Proving Temple's hypothesis for ¹Σg⁺, ³Σu⁺ and ¹Σu⁺ in O₂¹⁴⁺ at R = 1.25 bohr

Two electrons move in the continuum around fixed nuclei: O(1) and O(2) are a distance R apart, where R = 1.25. In atomic units Ĥ = h₁ + h₂ + 1/r₁₂, with h = −∇²/2 − 8/r_O(1) − 8/r_O(2). Energies omit the nuclear repulsion, 64/1.25 = 51.2. The point group is D∞h, of whose rotations about the z axis only multiples of 45° are used to sort the states. In each of the sectors ¹Σg⁺ (totally symmetric), ³Σu⁺ (transforming like z) and ¹Σu⁺, the levels are E₀ ≤ E₁ ≤ …, with each multiplet counted once. How much repulsion must a bound on E₁ keep for Temple's inequality to bound E₀?

Bounds are rounded outwards (lower ones and ρ down, upper ones up). Gaps and widths come from the printed numbers, and the gaps are rounded up.

For a normalized ψ of K symmetrized correlated Gaussians, λ = ⟨Ĥ⟩ is an upper bound and r = (Ĥ − λ)ψ is the residual. If λ < ρ ≤ E₁, then (Ĥ − E₀)(Ĥ − ρ) ≥ 0, which gives Temple's E₀ ≥ λ − ‖r‖²/(ρ − λ). Even with half its kinetic energy, h is certified to stay above −84. So with T the electrons' kinetic energy and any s > 0, Ĥ + c ≥ (T + s)/2 for c = 168 + s/2. Dividing the product by Ĥ + c discounts the residual's short wavelengths, and gives the weighted bound E₀ ≥ λ − μ(ρ + c)/(ρ − λ) for a certified μ ≥ 2⟨r|(T + s)⁻¹|r⟩. Both norms are rounded up far enough to cover the rounding of λ.

The states of h below −8 are counted by the eigenvalues above 1 of its Birman–Schwinger kernel. Expanding that in 1300 Sturmians, with a bound on the rest, shows that eigenvalue number 18 is at most 0.968, so there are only 17: 4×σg + 3×σu + 3×πu + πg + δg. Gaussian orbitals |i⟩ approximate those, and πg + 2×σg + 2×σu + πu more, marked °, allow for correlation. Bounds on their residuals prove h ≥ Σ eᵢ|i⟩⟨i| − 8(1 − P), where P projects on all 25. These are the main ones used below, with their radius about the centre of charge and their e:

orbital | √⟨r²⟩ | e
1σg | 0.655 | −38.474
1σu | 0.657 | −38.431
2σg | 0.548 | −17.483
3σg | 1.1 | −13.105
3σu | 0.76 | −11.837
4σg | 1.2 | −9.253
5σu° | 0.87 | −4.685
6σg° | 0.74 | −1.238

Without repulsion a configuration has its bare energy, the sum of its e. A state with an electron outside P is only known to lie above −38.474 − 8 = −46.474, a ceiling on every bound from these orbitals. Bazley's projection restores part of the repulsion: by Cauchy–Schwarz, 1/r₁₂ is at least the operator that is (Q r₁₂ Q)⁻¹ on a set Q of configurations and 0 elsewhere, so that replacement lowers every level. A bound is set either by an eigenvalue of the matrix inside Q or by something left outside. Q starts from the lowest two configurations. Each later step adds the lowest one outside if that holds the bound down, and otherwise the one that gains most at that step. The first few give a certificate: with their bare energies D on a diagonal and a rounded matrix M ≥ Q r₁₂ Q, completing squares in D + M⁻¹ − x leaves as many negative ones as there are eigenvalues below x. That is done with the exact M⁻¹ and shown rounded, without terms under 0.0005, and rounding M and x can leave it a little below the table's row for the same configurations. The conclusions use each table's last row, and not these short certificates. Each table also shows how far below λ the two bounds on E₀ fall with that ρ, rounded up.

¹Σg⁺ has 6·7/2 (σg⊗σg) + 5·6/2 (σu⊗σu) + 4·5/2 (πu⊗πu) + 2·3/2 (πg⊗πg) + 1·2/2 (δg⊗δg) = 50 configurations. With K = 64 (5.9 s), λ = −76.023948, ‖r‖² = 27.3, s = 50, c = 193 and μ = 1.35×10⁻⁵.

added to Q | its bare energy | ρ set by | ρ | ρ − λ | Temple gap | weighted gap
nothing |  | (1σu)² | −76.87 | −0.846052 | no bound | no bound
(1σg)² | −38.474 − 38.474 = −76.948 | Q's matrix | −75.65 | 0.373948 | 73.1 | 0.004237
(1σu)² | −38.431 − 38.431 = −76.862 | Q's matrix | −73.25 | 2.773948 | 9.85 | 0.000583
1σg 2σg | −38.474 − 17.483 = −55.957 | Q's matrix | −73.22 | 2.803948 | 9.74 | 0.000577
1σu 5σu° | −38.431 − 4.685 = −43.116 | Q's matrix | −73.18 | 2.843948 | 9.60 | 0.000569
1σg 6σg° | −38.474 − 1.238 = −39.712 | Q's matrix | −73.11 | 2.913948 | 9.37 | 0.000556
1σu 3σu | −38.431 − 11.837 = −50.268 | Q's matrix | −73.01 | 3.013948 | 9.06 | 0.000538
all 50 |  | Q's matrix | −72.61 | 3.413948 | 8.00 | 0.000477

In this order it takes one configuration to lift ρ above λ. For the first three, with x = −73.226:

rows of M | rows of M⁻¹, to four decimals | diagonal of D + M⁻¹ − x
0.769  −0.495  0.020 | 2.2265  1.4429  0.1025 | −1.4955
−0.495  0.770  −0.087 | 1.4429  2.2502  0.2113 | −1.3858
0.020  −0.087  0.790 | 0.1025  0.2113  1.2865 | 18.5555

The quadratic form is about 18.555(v₃ + 0.006v₁ + 0.011v₂)² − 1.496(v₁ − 0.964v₂)² + 0.0012v₂². Outside Q nothing is below 1σg 3σg at −51.579, so E₁ ≥ −73.226, against the table's −73.22.

³Σu⁺ has 6·5 (σg⊗σu) + 4·2 (πu⊗πg) = 38 configurations. With K = 64 (6.0 s), λ = −76.0233662, ‖r‖² = 25.0, s = 50, c = 193 and μ = 5.45×10⁻⁶.

added to Q | its bare energy | ρ set by | ρ | ρ − λ | Temple gap | weighted gap
nothing |  | 1σu 2σg | −55.92 | 20.1033662 | 1.25 | 0.0000372
1σg 1σu | −38.474 − 38.431 = −76.905 | 1σu 2σg | −55.92 | 20.1033662 | 1.25 | 0.0000372
1σu 2σg | −38.431 − 17.483 = −55.914 | Q's matrix | −54.67 | 21.3533662 | 1.18 | 0.0000354
1σg 3σu | −38.474 − 11.837 = −50.311 | Q's matrix | −54.60 | 21.4233662 | 1.17 | 0.0000353
1σu 4σg | −38.431 − 9.253 = −47.684 | Q's matrix | −54.59 | 21.4333662 | 1.17 | 0.0000352
1σg 5σu° | −38.474 − 4.685 = −43.159 | Q's matrix | −54.58 | 21.4433662 | 1.17 | 0.0000352
1σu 6σg° | −38.431 − 1.238 = −39.669 | Q's matrix | −54.57 | 21.4533662 | 1.17 | 0.0000352
all 38 |  | Q's matrix | −54.52 | 21.5033662 | 1.17 | 0.0000351

Dropping the repulsion already gives ρ > λ. For the first three, with x = −54.6:

rows of M | rows of M⁻¹, to four decimals | diagonal of D + M⁻¹ − x
1.265  −0.075  0.070 | 0.7967  0.0611  −0.0460 | −21.5083
−0.075  0.808  −0.225 | 0.0611  1.3335  0.3239 | 0.0195
0.070  −0.225  0.913 | −0.0460  0.3239  1.1787 | 5.4677

The quadratic form is about −21.508(v₁ − 0.003v₂ + 0.002v₃)² + 5.468(v₃ + 0.059v₂)² + 0.0005v₂². Outside Q nothing is below 1σu 3σg at −51.536, so E₁ ≥ −54.6.

¹Σu⁺ has 6·5 (σg⊗σu) + 4·2 (πu⊗πg) = 38 configurations. With K = 128 (16 s), λ = −71.9942434, ‖r‖² = 18.4, s = 50, c = 193 and μ = 3.52×10⁻⁶.

added to Q | its bare energy | ρ set by | ρ | ρ − λ | Temple gap | weighted gap
nothing |  | 1σu 2σg | −55.92 | 16.0742434 | 1.15 | 0.0000301
1σg 1σu | −38.474 − 38.431 = −76.905 | 1σu 2σg | −55.92 | 16.0742434 | 1.15 | 0.0000301
1σu 2σg | −38.431 − 17.483 = −55.914 | Q's matrix | −54.63 | 17.3642434 | 1.06 | 0.0000281
1σg 3σu | −38.474 − 11.837 = −50.311 | Q's matrix | −54.54 | 17.4542434 | 1.06 | 0.0000280
1σu 4σg | −38.431 − 9.253 = −47.684 | Q's matrix | −54.52 | 17.4742434 | 1.06 | 0.0000279
1σg 5σu° | −38.474 − 4.685 = −43.159 | Q's matrix | −54.50 | 17.4942434 | 1.06 | 0.0000279
1σu 6σg° | −38.431 − 1.238 = −39.669 | Q's matrix | −54.47 | 17.5242434 | 1.05 | 0.0000279
all 38 |  | Q's matrix | −54.42 | 17.5742434 | 1.05 | 0.0000278

Dropping the repulsion already gives ρ > λ. For the first three, with x = −54.534:

rows of M | rows of M⁻¹, to four decimals | diagonal of D + M⁻¹ − x
0.275  −0.048  −0.036 | 3.7182  0.2964  0.2299 | −18.6528
−0.048  0.789  −0.241 | 0.2964  1.4049  0.3911 | 0.0249
−0.036  −0.241  0.893 | 0.2299  0.3911  1.2346 | 5.4576

The quadratic form is about −18.653(v₁ − 0.016v₂ − 0.012v₃)² + 5.460(v₃ + 0.072v₂)² + 0.0011v₂². Outside Q nothing is below 1σu 3σg at −51.536, so E₁ ≥ −54.534.

Below, E₀ is enclosed by λ and the smallest gap. Separate Ritz calculations bound E₁ from above. The width of E₀'s enclosure is given relative to the ionization energy (the ion's ground energy, from a separate trial function, less this level's upper bound: −38.436 + 76.023 = 37.587 for ¹Σg⁺, −38.436 + 76.023 = 37.587 for ³Σu⁺, −38.436 + 71.994 = 33.558 for ¹Σu⁺).

sector | leading configurations of E₀ → E₁ (uncertified) | E₀ | width | E₁ | E₁ − E₀
¹Σg⁺ | (1σg)² (51%) → (1σu)² (51%) | [−76.024425, −76.023948] | 0.0013% | [−72.61, −71.972] | [3.413, 4.053]
³Σu⁺ | 1σg 1σu (over 99%) → 1σu 2σg (99%) | [−76.0234013, −76.0233662] | 0.000093% | [−54.52, −54.450] | [21.503, 21.574]
¹Σu⁺ | 1σg 1σu (over 99%) → 1σu 2σg (98%) | [−71.9942712, −71.9942434] | 0.000083% | [−54.42, −54.302] | [17.574, 17.693]

The second Ritz value of ψ's Gaussians, −71.955 in ¹Σg⁺, −53.888 in ³Σu⁺ and −53.919 in ¹Σu⁺, is above E₁ and would be a false ρ. The lowest triplet is ³Σu⁺, as the same methods give ³Σg⁺ ≥ −54.566, ³Πu ≥ −52.237, ³Πg ≥ −52.193 and at least −47.090 in every other sector.